A stack of three layers of electrons and holes

Fermions with the Coulomb interaction fill parallel planes, each with density 1/(πr_s²) and a neutralizing background in that plane, with no tunnelling. In Hartree units, we bound the ground-state energy per particle, ε, for d = 20, 40 and 100.

Layer | Height z | Charge | r_s | Flavours | Principal masses
1 | 0 | −1 | 50 | 1 | 2, 4
2 | d | 1 | 50 | 2 | 2
3 | 2d | 1 | 50 | 2 | 5, 25

Bounds on ε are rounded outwards (lower ones down, upper ones up). Gaps and the trial's gain come from the printed numbers.

A layer with ν flavours has kinetic energy at least t = 1/(ν m r_s²), and its Fermi sea has the exchange energy −8/(3π√ν r_s), with m the masses' geometric mean and exchange reduced by the ellipse. From above, each layer is independently a sea, a polarized sea or a crystal (a polarized determinant of Gaussians on a triangular lattice). Let x be its share of the particles.

Layer | Share x | t | Exchange | Best state | Kinetic | Potential
1 | 1/3 | 0.000141 | −0.0168 | crystal | 0.000786 | −0.02133
2 | 1/3 | 0.000100 | −0.0120 | crystal | 0.000901 | −0.02119
3 | 1/3 | 0.0000179 | −0.0115 | crystal | 0.000415 | −0.02165
So Σxt = 0.000086 and ε ≤ −0.0206.

From below (Onsager, Lieb–Narnhofer), smear each charge of layer i, and its background, over a ball of radius Rᵢ, and let zᵢⱼ be the layers' distances. By Newton's theorem that can only lower repulsion, and leaves attraction alone if Rᵢ + Rⱼ ≤ zᵢⱼ. The smeared energy is positive, once the self-energies 3x/(5R) are added. A sheet's potential is −2πn|z|, so unsmearing the backgrounds costs xᵢ⟨|zᵢⱼ + h − h′| − zᵢⱼ⟩/r_s,j² for each ordered pair of layers, h and h′ being heights in their balls. Within a layer that's 18xR/(35r_s²). For hollow shells 3/5 and 18/35 become 1/2 and 2/3.

d = 20 | 1 | 2 | 3
R | 9.9 | 10.1 | 30.1
R/r_s | 0.20 | 0.20 | 0.60
self-energy | 0.020202 | 0.019802 | 0.006645
own background | 0.000679 | 0.000693 | 0.002064
Opposite charges about touch for 1–2 (9.9 + 10.1 ≤ 20) and 1–3 (9.9 + 30.1 ≤ 40). The overlap 2–3 (10.1 + 30.1 > 20) costs 0.000214. So ε ≥ 0.000086 − 0.046649 − 0.003436 − 0.000214, which certifies −0.0503.

d = 40 | 1 | 2 | 3
R | 20.1 | 19.9 | 48.5
R/r_s | 0.40 | 0.40 | 0.97
self-energy | 0.009950 | 0.010050 | 0.004124
own background | 0.001378 | 0.001365 | 0.003326
Opposite charges about touch for 1–2 (20.1 + 19.9 ≤ 40). The overlap 2–3 (19.9 + 48.5 > 40) costs 0.000136. So ε ≥ 0.000086 − 0.024124 − 0.006069 − 0.000136, which certifies −0.0303.

d = 100 | 1 | 2 | 3
R | 50 | 50 | 54
R/r_s | 1.0 | 1.0 | 1.1
self-energy | 0.004000 | 0.004000 | 0.003704
own background | 0.003429 | 0.003429 | 0.003703
Opposite charges about touch for 1–2 (50 + 50 ≤ 100). The overlap 2–3 costs less than 0.000001. So ε ≥ 0.000086 − 0.011704 − 0.010561 − 0.000001, which certifies −0.0222.

ε ≥ | d = 20 | d = 40 | d = 100
equal shells | −0.0526 (R = 10) | −0.0303 (R = 20) | −0.0231 (R = 43)
unequal shells | −0.0439 | −0.0281 | −0.0231
unequal balls | −0.0503 | −0.0303 | −0.0222
best gap/0.0207, the trial's gain over Σxt | 113% | 36% | 7.7%